Second-order bounds on the valence population of Cl in HSeCl

HSeCl lies in the yz plane, with z pointing from Se to Cl and H on the +y side. It has Se–H = 1.48 Å, Se–Cl = 2.21 Å and ∠HSeCl = 95°. Ĥ is the Coulomb Hamiltonian of 14 electrons (38 more are frozen) in 9 orbitals: 15a′² 16a′² 17a′² 18a′² 6a″² 19a′² 7a″² of Hartree–Fock (RHF) in cc-pVDZ, and the 2 virtual combinations closest to the STO-3G space. Its rounded integrals define a finite-basis problem, not the continuum one. Energies are in Eh, with totals counted from E(RHF) = −2859.888 Eh. The Fock levels are 15a′ −1.111 (81% on Cl), 16a′ −0.906 (67% on Se), 17a′ −0.571 (45% on Se), 18a′ −0.507 (59% on Cl), 6a″ −0.496 (81% on Cl), 19a′ −0.451 (73% on Cl), 7a″ −0.365 (80% on Se), 20a′ 0.110 (62% on Se) and 21a′ 0.305 (51% on H). Percentages are uncertified weights of orbitals on atoms and, below, of vectors in excitations i → a of the RHF determinant (only the largest are listed).

ψ is the lowest of 302 ¹A′ states (in Cs), and A is the valence population of Cl, the number of electrons in its atomic orbitals. Operators are projected on these states. Atomic orbitals are the valence STO-3G functions, projected on the active orbitals and Löwdin-orthogonalized. Enclose ⟨A⟩ in ψ with a width quadratic in the error of the trial states φ: the normalized Møller–Plesset wavefunctions through a given order. A sharp floor under the second level may be used. Bounds are rounded outwards. Widths are taken from the printed bounds; other table entries, intermediate steps and diagnostics use unrounded values.

As exceptions, shares of the width and ratios quoted in the text come from the printed numbers. The bound s on the sine of φ's angle to ψ is rounded up.

The one-electron matrix of A has the rounded eigenvalues 0 (×5), 1 (×4). Filling the unrounded ones from either end with 7 pairs gives A₋ = 4 ≤ A ≤ A₊ = 8. The second ¹A′ level (82% 19a′ → 20a′), rounded down, is β = 0.198. A verified Cholesky factorization of Ĥ − β plus a rank-one term proves that only ψ lies below it (this step needs the whole matrix, and is not timed below). Let E and a be the means in φ, r = (Ĥ − E)φ, σ = ‖r‖ and f = (A − a)φ. By Temple and Eckart, the sine of φ's angle to ψ is at most s = σ/√(σ² + (β − E)²).

For x ⊥ φ, subtracting [Ĥ, |x⟩⟨φ| − |φ⟩⟨x|] from A leaves ⟨A⟩ unchanged since ψ is an eigenstate (the hypervirial theorem). In φ, the mean becomes a′ = a − 2⟨r, x⟩ and the spread ρ = ‖f − Kx‖, where K is Ĥ − E projected off φ. Splitting ψ along and across φ then puts ⟨A⟩ between a′ ∓ 2sρ + s²(A∓ − a′ ∓ 2σ‖x‖), and solving Kx ≈ f removes the term linear in s.

Order 4 has E = −0.0381 and σ = 0.006197, so s = 0.006197/√(0.006197² + 0.2361²) ≈ 0.0263. It has a = 7.19792, ‖f‖ = 0.6075 and ⟨r, f⟩ = 0.000521. On f, K has mean 0.55190 and root mean square 0.58674, so the best multiple is x = (0.55190/0.58674²) f = 1.60 f, with ρ = 0.6075×√(1 − (0.55190/0.58674)²) ≈ 0.206. With x minimizing ρ among m vectors f, Kf, …:
m | ms | ρ | ‖x‖ | a′ | 2sρ | lower | upper
0 | – | 0.608 | 0 | 7.19792 | 0.0319 | 7.163 | 7.231
1 | 2 | 0.206 | 0.974 | 7.19625 | 0.0108 | 7.183 | 7.208
2 | 7 | 0.0691 | 1.19 | 7.19547 | 0.00363 | 7.189 | 7.200
4 | 12 | 0.0166 | 1.23 | 7.19527 | 0.000869 | 7.1921 | 7.1968
8 | 17 | 0.00249 | 1.23 | 7.19526 | 0.000131 | 7.1929 | 7.1960
16 | 24 | 8.44×10⁻⁵ | 1.24 | 7.19527 | 4.43×10⁻⁶ | 7.1930 | 7.1959

At m = 8 the bounds are 7.19526 − 0.000131 − 0.000688×(3.195 + 0.015) and 7.19526 + 0.000131 + 0.000688×(0.805 + 0.015). The two terms in ρ are then 8.5% of the width, against 94% at m = 0. The last x is 57% 18a′ → 20a′, 23% 17a′ → 20a′ and 7.0% 19a′ → 20a′, and its largest contributions to a′ − a are −0.00088 (17a′ → 20a′), −0.00034 (18a′ → 20a′) and −0.00030 (18a′² → 20a′²).

Diagonalization gives 7.19527, from which these errors are counted. Each row uses the first m within 15% of its best width (before clipping to A's range), and the last column divides its width by 0.0317, the distance from RHF's 7.2270 to the uncertified true 7.1953 (A₋ or A₊ marks a bound no better than that):
φ | dimension | σ | s | error of a | of the last a′ | width at m = 0 | m used | lower | upper | relative width
RHF | 1 | 0.204 | 0.717 | 0.032 | 8.4×10⁻⁵ | 3.5 | 2 | 5.0 | A₊ | 95
order 1 | 76 | 0.0700 | 0.291 | 0.028 | −0.00054 | 1.2 | 4 | 6.89 | 7.30 | 13
order 2 | 302 | 0.0297 | 0.126 | 0.014 | −6.7×10⁻⁵ | 0.38 | 8 | 7.143 | 7.210 | 2.1
order 3 | 302 | 0.0134 | 0.0567 | 0.0063 | −3.0×10⁻⁶ | 0.16 | 8 | 7.184 | 7.199 | 0.47
order 4 | 302 | 0.00620 | 0.0263 | 0.0026 | 1.9×10⁻⁶ | 0.068 | 8 | 7.1929 | 7.1960 | 0.098
order 6 | 302 | 0.00137 | 0.00580 | 0.00041 | 3.1×10⁻⁷ | 0.015 | 16 | 7.19516 | 7.19530 | 0.0044

From order 1 to order 6, s falls 50-fold, the plain width 80-fold and the corrected one 2900-fold. The RHF value, 7.226996, is first excluded by order 2, and order 6 proves that correlation in this space lowers ⟨A⟩ by 0.03169 to 0.03184. The net charge on Cl, 7 − ⟨A⟩, lies in [−0.19530, −0.19516]. Of the uncertified shift, −0.0317, changes of occupation (chiefly 17a′ −0.026, 18a′ −0.029, 19a′ −0.012, 20a′ +0.046 and 21a′ +0.031) supply −0.0195. The other −0.0122 is off-diagonal, A_pq times the density matrix, with its largest terms from 17a′–20a′ (2×0.239×(−0.0227) ≈ −0.011), 18a′–20a′ (2×0.347×(−0.0142) ≈ −0.0099) and 18a′–19a′ (2×0.264×0.0134 ≈ 0.0071).

Changing Se–Cl from 2.21 Å, with new orbitals, order 6 gives:
Se–Cl | RHF | range | s | m | ρ | a′ | lower | upper
1.90 Å | 7.182 | [4, 8] | 0.0022 | 16 | 1.3×10⁻⁵ | 7.168601 | 7.168585 | 7.168606
2.60 Å | 7.284 | [4, 8] | 0.021 | 8 | 0.0030 | 7.1963 | 7.1948 | 7.1968
3.00 Å | 7.332 | [4, 8] | 0.070 | 8 | 0.0038 | 7.151 | 7.135 | 7.156
3.50 Å | 7.369 | [4, 8] | 0.30 | 4 | 0.023 | 7.07 | 6.78 | 7.18